Sturmian bounds for H₈⁷⁺ as a piece of the triangular lattice

Nuclei 1–8, each of charge 1, are fixed in the xy plane at (0,1), (2,1), (2,3), (3,2), (4,1), (5,0), (5,2) and (7,2), with x in units of 0.5 and y in units of 0.5√3. An electron in ℝ³, at distances r₁, …, r₈ from them, has H = −½Δ − 1/r₁ − … − 1/r₈ in atomic units. We enclose its ground energy E.

Bounds are rounded outwards (lower ones down, upper ones up), and the ratios Mv/v up for E's lower bound and down for its upper one. Gaps and percentages of −E come from the printed bounds.

The point group C₂h makes the sites within {1,8}, {2,7}, {3,6} and {4,5} equivalent. The table gives the distances Rᵢⱼ, the potential of the other charges Zⱼ, and ⟨H⟩ (rounded up) in each nucleus's own 1s orbital. Distances, overlaps and matrices are shown rounded, but used unrounded.
site | to 1 | to 2 | to 3 | to 4 | to 5 | to 6 | to 7 | to 8 | Σ Zⱼ/Rᵢⱼ | 1s energy
1 | 0 | 1 | 2 | 1.73 | 2 | 2.65 | 2.65 | 3.61 | 3.61 | −3.72
2 | 1 | 0 | 1.73 | 1 | 1 | 1.73 | 1.73 | 2.65 | 5.11 | −4.64
3 | 2 | 1.73 | 0 | 1 | 2 | 3 | 1.73 | 2.65 | 3.87 | −3.93
4 | 1.73 | 1 | 1 | 0 | 1 | 2 | 1 | 2 | 5.58 | −4.89
Site 4 gives E ≤ −4.89, and merging all 8 units of charge gives E ≥ −32.

In the inner product of −½Δ + k²/2, k/rᵢ = Σₙ Pᵢₙ/n, where Pᵢₙ projects on the n² Sturmians of shell n about site i (hydrogen orbitals, all with exponent k). So H ≥ −k²/2 exactly when K = Σ ZᵢPᵢₙ/n is at most k (Birman–Schwinger). Past shell N, replacing 1/n by 1/(N+1) raises K and gives a lower bound on E, while replacing it by 0 gives an upper bound. As Σₙ Pᵢₙ = 1, either leaves a finite matrix.

For N = 1, K ≤ 4 + ½Σ ZᵢPᵢ₁, and that sum's nonzero eigenvalues are those of Mᵢⱼ = S(Rᵢⱼ)Zⱼ, with the overlap S(R) = (1+kR)e^(−kR). For a positive v, the top one lies between the least and greatest (Mv)ᵢ/vᵢ (Collatz–Wielandt). At k = 4.6, S(1) = 0.056, S(1.73) = 0.0031, S(2) = 0.0010 and the rest are under 0.0005. Here are M, with its columns summed over equivalent sites, and a v:
M | 1,8 | 2,7 | 3,6 | 4,5 | v | Mv/v
1 | 1.000 | 0.056 | 0.001 | 0.004 | 1 | 1.123
2 | 0.056 | 1.003 | 0.006 | 0.113 | 2 | 1.147
3 | 0.001 | 0.006 | 1.000 | 0.057 | 1 | 1.129
4 | 0.004 | 0.113 | 0.057 | 1.056 | 2 | 1.200
So K ≤ 4 + 1.200/2 ≤ 4.6, and E ≥ −10.58.
For the upper bound, K ≥ Σ ZᵢPᵢ₁. At k = 2.2, S(1) = 0.355, S(1.73) = 0.106, S(2) = 0.066, S(2.65) = 0.020, S(3) = 0.010 and S(3.61) = 0.0032. Here are M, with its columns summed over equivalent sites, and a v:
M | 1,8 | 2,7 | 3,6 | 4,5 | v | Mv/v
1 | 1.003 | 0.375 | 0.087 | 0.173 | 2 | 2.588
2 | 0.375 | 1.106 | 0.213 | 0.709 | 5 | 2.235
3 | 0.087 | 0.213 | 1.010 | 0.421 | 3 | 2.264
4 | 0.173 | 0.709 | 0.421 | 1.355 | 6 | 2.213
So K reaches 2.213 ≥ 2.2, and E ≤ −2.42.

More shells, with k tuned, give these bounds in interval arithmetic. Only functions invariant under C₂h are needed, as the ground state is positive.
N | functions | tail 8/(N+1) | lower | upper | gap/(−E) | time
1 | 4 | 4 | −10.6 | −2.4 | 138% | 20 ms
2 | 16 | 8/3 | −6.93 | −3.87 | 51% | 10 ms
3 | 40 | 2 | −6.20 | −4.92 | 21% | 20 ms
4 | 80 | 8/5 | −6.03 | −5.55 | 8.1% | 20 ms
6 | 224 | 8/7 | −5.972 | −5.914 | 0.97% | 50 ms
8 | 480 | 8/9 | −5.964 | −5.945 | 0.32% | 0.1 s
12 | 1456 | 8/13 | −5.9590 | −5.9535 | 0.092% | 1.9 s
13 | 1820 | 4/7 | −5.9586 | −5.9541 | 0.076% | 3.3 s
From N = 8 to 13 the gap falls like N^−3.0. The upper bound passes site 4's −4.89 by N = 3. An uncertified Ritz calculation in 380 Gaussians gives −5.9569.

A cut only misprices the weight beyond it. Here, uncertified, are the N = 13 trial state's weights ⟨Pᵢₙ⟩ in percent, the Gaussians' ⟨1/rᵢ⟩ = −∂E/∂Zᵢ, and the same derivative of the N = 2 lower bound.
site | n=1 | 2 | 3 | 4 | 5 | 6 | n>6 | ⟨1/rᵢ⟩ | at N=2
1 | 1.2 | 7.0 | 21.2 | 32.1 | 24.0 | 9.0 | 5.5 | 0.575 | 0.997
2 | 19.1 | 35.4 | 31.9 | 10.6 | 1.6 | 0.5 | 0.9 | 1.09 | 1.45
3 | 2.9 | 13.4 | 31.2 | 32.5 | 14.2 | 3.1 | 2.7 | 0.682 | 1.05
4 | 35.5 | 41.2 | 19.4 | 2.7 | 0.5 | 0.2 | 0.5 | 1.36 | 1.76
So ⟨−½Δ⟩ ≈ −5.957 + 2×0.575 + 2×1.09 + 2×0.682 + 2×1.36 ≈ 1.5. Cutting only some sites from 8 shells to 2 drops the lower bound from −5.964 to −6.371 for {1,8} (6.8% of −E), −6.234 for {3,6} (4.5%), −6.032 for {2,7} (1.1%) and −5.987 for {4,5} (0.39%).

Taking one nucleus away, with the others fixed, releases its repulsion less the rise in E:
removed | N | new E | repulsion lost | net energy released
1 | 8 | [−5.417, −5.403] | [3.6106, 3.6107] | [3.055, 3.074]
2 | 8 | [−5.026, −5.008] | [5.1100, 5.1101] | [4.159, 4.182]
3 | 8 | [−5.325, −5.309] | [3.8659, 3.8660] | [3.216, 3.237]
4 | 8 | [−4.797, −4.779] | [5.5773, 5.5774] | [4.397, 4.421]
Losing nucleus 4 provably releases most among these.